Relaxation rate of a kinetically constrained three-state chain

In equilibrium the sites of an infinite chain independently hold 0, 1 or 2, with probabilities 1/4, 1/2 and 1/4. Site i is redrawn at rate 1 in the surroundings ·1 and at rate 3 in the surroundings ·0 (the dot is site i), and is frozen otherwise. Bound the generator's gap Δ.

All bounds are rounded outwards (lower ones down, upper ones up). The percentage width comes from the printed bounds.

Minus the generator is H = Σhᵢ, where hᵢ = g(1 − average over site i), and the rate g depends on the context, which is written with a dot for that site. A site with 1 on its right is always mobile, so that string can spread to free any site, and only constants are invariant.

On 2 free sites (in parentheses) between fixed ones, the nonzero blocks of H are
(00,01,02,10,11,12,20,21,22)0: [[18,−6,−3,−6,0,0,−3,0,0], [−3,9,−3,0,−2,0,0,−1,0], [−3,−6,9,0,0,0,0,0,0], [−3,0,0,15,−6,−3,−3,0,0], [0,−1,0,−3,8,−3,0,−1,0], [0,0,0,−3,−6,9,0,0,0], [−3,0,0,−6,0,0,18,−6,−3], [0,−1,0,0,−2,0,−3,9,−3], [0,0,0,0,0,0,−3,−6,9]]/4, characteristic polynomial x(x − 3)²(4x³ − 40x² + 111x − 72)², eigenvalues 0, 0.933 (×2), 3 (×2), 3.41 (×2), 5.66 (×2)
(00,01,02,10,11,12,20,21,22)1: [[12,−2,−1,−6,0,0,−3,0,0], [−1,5,−1,0,−2,0,0,−1,0], [−1,−2,3,0,0,0,0,0,0], [−3,0,0,9,−2,−1,−3,0,0], [0,−1,0,−1,4,−1,0,−1,0], [0,0,0,−1,−2,3,0,0,0], [−3,0,0,−6,0,0,12,−2,−1], [0,−1,0,0,−2,0,−1,5,−1], [0,0,0,0,0,0,−1,−2,3]]/4, characteristic polynomial x(x − 1)²(4x³ − 24x² + 37x − 14)², eigenvalues 0, 0.568 (×2), 1 (×2), 1.62 (×2), 3.82 (×2)
(00,10,20)2: [[9,−6,−3], [−3,6,−3], [−3,−6,9]]/4, eigenvalues 0, 3 (×2)
(01,11,21)2: [[3,−2,−1], [−1,2,−1], [−1,−2,3]]/4, eigenvalues 0, 1 (×2)

A short certificate, checked exactly, is M = 0.65{h₁,h₂} + 0.35{h₂,h₃} + {h₁,h₃} + ΣᵢΣ_P aᵢ(P) g(P) Pᵢ ≥ 0, where h = Σg(P) P, with one projector P for each context:
context | g | a₁, a₂, a₃ | g − Σa
·0 | 3 | 1, 1.45, 0.45 | 0.1
·1 | 1 | 0.27, 0.47, 0.16 | 0.1
The anticommutators have total weight 1 at each distance up to 2, as in H², and farther terms commute and have products ≥ 0. So the translates of M add up to at most H² − 0.1H, and Δ ≥ 0.1.

Upper bounds. A test function Σₓe^(ikx)uₓ gives Δ ≤ f/S, its Dirichlet form over its variance, per site. Below, [w] is 1 where the string w occurs and 0 elsewhere. For u = [222] at k = 0, f sums probability × rate × |change|² over one direction of each move that contributes: 22(2→0)0 1/256 × 3/4 × 1; 22(2→0)1 1/128 × 1/4 × 1; 22(2→1)0 1/256 × 3/2 × 1; 22(2→1)1 1/128 × 1/2 × 1. S is the Fourier sum of the covariances at all distances. The best few distinct bounds from each length of string, with k the best multiple of π/2 or π/3 for each u:
u | mean | covariance at distance 0, 1, … | k | S | f | Δ ≤
[0] | 1/4 | 3/16 | 0 | 3/16 | 15/64 | 5/4
[12] | 1/8 | 7/64, −1/64 | π | 9/64 | 15/128 | 5/6
[22] | 1/16 | 15/256, 3/256 | 0 | 21/256 | 15/256 | 5/7
[122] | 1/32 | 31/1024, −1/1024, −1/1024 | π/2 | 33/1024 | 15/512 | 10/11
[222] | 1/64 | 63/4096, 15/4096, 3/4096 | 0 | 99/4096 | 15/1024 | 20/33
Optimizing u on 1, 2, 3, 4, 5 sites (2, 6, 18, 54, 162 parameters, 0.07 s) gives Δ ≤ 5/4, 0.652, 0.473, 0.395, 0.353.

Lower bounds. Let εₘ be the least nonzero level of m consecutive terms with the worst fixed boundary. Terms more than 1 apart commute, so their products are ≥ 0, and ‖h‖ ≤ 3. Squaring the block and adding its translates, as Knabe did, then gives Δ ≥ (mεₘ − 3)/(m − 1), which no length below makes positive. More flexibly, a semidefinite program makes Σᵢⱼhᵢhⱼ/(m − |i − j|) − γΣhᵢ/m + Y⊗1 − 1⊗Y ≥ 0 on the block, where Y acts on the excited states of m − 1 terms, within each class of strings that they connect. Over all translates Y cancels and only distant products are missing, so H² ≥ γH and Δ ≥ γ.
m | largest matrix | εₘ ≥ | that boundary | unknowns in Y | γ | seconds
2 | 9 | 0.5675 | …1 | 6 | fails (≈ −0.13) | 0.01
3 | 27 | 0.4365 | …1 | 78 | 0.212 | 0.04
4 | 81 | 0.3754 | …1 | 780 | 0.240 | 0.3
5 | 243 | 0.3412 | …1 | 7260 | 0.247 | 55

What mattered at m = 4. Each version of that inequality is limited by a worst block state (uncertified), whose products at distance 0, 1, … add up to about the best γ, in units of its energy. With Y = 0 it has 15, 37, 38, 10% of its energy on successive terms (averaged over degenerate states), whereas Y forces equal shares.
version | % of its energy in the leading contexts | products by distance | γ
Y = 0 | ·1: 58, ·0: 42 | 1.8343, −1.8941, 0.0828, 0.0025 | 0.0254
no products beyond distance 1 | ·1: 67, ·0: 33 | 1.6507, −1.5673 | 0.0833
full | ·1: 70, ·0: 30 | 1.597, −1.431, 0.068, 0.007 | 0.240

So 0.247 ≤ Δ ≤ 0.353, a width of 30% of the upper bound.